Four strictly correlated electrons in a dot of 15 squares

In the continuous plane, the density ρ is constant on unit squares, listed with their lowest corners: A (0,0) 0.2, B (2,0) 0.6, C (0,1) 0.2, D (1,1) 0.2, E (2,1) 0.4, F (3,1) 0.6, G (0,2) 0.1, H (1,2) 0.2, J (2,2) 0.3, K (3,2) 0.4, L (0,3) 0.1, M (1,3) 0.1, P (2,3) 0.2, Q (3,3) 0.3, R (1,4) 0.1. Pairs at distance d repel with w = 1/d. V is the least mean repulsion of any plan, a joint distribution of the 4 positions with density ρ.

Bounds on V are rounded outwards (lower ones down, upper ones up). Gaps come from the printed numbers.

With ∫rρ = (9.5, 7.9) and ∫r²ρ ≈ 47.667, the mean d² of a pair is at most (2/3)(47.667 − 152.66/4) ≈ 6.335, which would need a fixed centre of mass. As w is falling and convex in d², V ≥ 2.383.

A plan on cell centres becomes a continuous one, with the same distances, when all particles slide together across their cells. This one gives V ≤ 2.974:
probability | cells | d² | repulsion, rounded
0.1 | AEKM | 5, 13, 10, 2, 5, 5 | 0.4472 + 0.2774 + 0.3162 + 0.7071 + 0.4472 + 0.4472 = 2.6423
0.1 | AEKP | 5, 13, 13, 2, 4, 2 | 0.4472 + 0.2774 + 0.2774 + 0.7071 + 0.5000 + 0.7071 = 2.9162
0.1 | BCFJ | 5, 2, 4, 9, 5, 2 | 0.4472 + 0.7071 + 0.5000 + 0.3333 + 0.4472 + 0.7071 = 3.1419
0.1 | BDKP | 2, 5, 9, 5, 5, 2 | 0.7071 + 0.4472 + 0.3333 + 0.4472 + 0.4472 + 0.7071 = 3.0891
0.1 | BEKL | 1, 5, 13, 2, 8, 10 | 1.0000 + 0.4472 + 0.2774 + 0.7071 + 0.3536 + 0.3162 = 3.1015
0.1 | BFGJ | 2, 8, 4, 10, 2, 4 | 0.7071 + 0.3536 + 0.5000 + 0.3162 + 0.7071 + 0.5000 = 3.0840
0.2 | BFHQ | 2, 5, 10, 5, 4, 5 | 0.7071 + 0.4472 + 0.3162 + 0.4472 + 0.5000 + 0.4472 = 2.8649
0.1 | CEFQ | 4, 9, 13, 1, 5, 4 | 0.5000 + 0.3333 + 0.2774 + 1.0000 + 0.4472 + 0.5000 = 3.0579
0.1 | DFJR | 4, 2, 9, 2, 13, 5 | 0.5000 + 0.7071 + 0.3333 + 0.7071 + 0.2774 + 0.4472 = 2.9721

For a lower bound, take any plan and round each coordinate up or down at random, independently and without bias, to a mesh of spacing h. That adds a variance of h²/6 on average, so if w″ ≤ κ the repulsion rises by at most κh²/6 for each pair and axis, or 2κh² in all. Lowering 1/d to (3c² − d²)/(2c³) for d < c makes κ = 2/c³. Whatever the plan, each cell's weight goes equally to its corners, giving node occupations m. So for any potential u on the nodes, the rounded plan costs at least the mesh bound, Σmu + min(repulsion − Σu), minimized over all their configurations. For h = 1 and c = 2.3, with an optimal u rounded:
y = 0, x = 0, 1, 2, 3: m = 0.05, 0.05, 0.15, 0.15; u = 0.074, 0.234, 0.397, 0.397
y = 1, x = 0, 1, 2, 3, 4: m = 0.1, 0.15, 0.3, 0.4, 0.15; u = 0.199, 0.485, 0.701, 0.71, 0.488
y = 2, x = 0, 1, 2, 3, 4: m = 0.075, 0.175, 0.275, 0.425, 0.25; u = 0.237, 0.575, 0.839, 0.837, 0.608
y = 3, x = 0, 1, 2, 3, 4: m = 0.05, 0.125, 0.2, 0.3, 0.175; u = 0.18, 0.455, 0.685, 0.696, 0.488
y = 4, x = 0, 1, 2, 3, 4: m = 0.025, 0.075, 0.1, 0.125, 0.075; u = 0.057, 0.217, 0.364, 0.38, 0.228
y = 5, x = 1, 2: m = 0.025, 0.025; u = 0, 0.066
Rounded down, Σmu is 2.2689 and the minimum is 0.1904, with particles at (2, 0), (1, 2), (4, 2) and (3, 3).

Finer meshes, with upper bounds from sliding plans across cells of side h (the best of which stands for V in gap/V), give
h | nodes | c | mesh bound | 2κh², rounded up | V ≥ | V ≤ | gap/V | time
1 | 26 | 2.3 | 2.459 | 0.329 | 2.130 | 2.974 | 30% | 0.05 s
1/2 | 81 | 1.9 | 2.647 | 0.146 | 2.501 | 2.795 | 11% | 2 s

Averages over the finest plan (uncertified):
one electron in | the others' centre | nearest neighbour
A, around (0.5, 0.5) | (2.9, 2.2) | 2.3
B, around (2.5, 0.5) | (2.4, 2.5) | 1.6
C, around (0.5, 1.5) | (2.9, 2.1) | 2.2
D, around (1.5, 1.5) | (2.6, 2.4) | 1.7
E, around (2.5, 1.5) | (2.3, 2.0) | 1.5
F, around (3.5, 1.5) | (2.0, 2.2) | 1.5
G, around (0.5, 2.5) | (2.9, 1.8) | 2.3
H, around (1.5, 2.5) | (2.8, 1.8) | 1.8
J, around (2.5, 2.5) | (2.3, 1.8) | 1.5
K, around (3.5, 2.5) | (1.9, 1.9) | 1.6
L, around (0.5, 3.5) | (2.8, 1.7) | 2.6
M, around (1.5, 3.5) | (2.6, 1.5) | 2.1
P, around (2.5, 3.5) | (2.4, 1.4) | 1.9
Q, around (3.5, 3.5) | (2.2, 1.5) | 1.9
R, around (1.5, 4.5) | (2.6, 1.6) | 2.7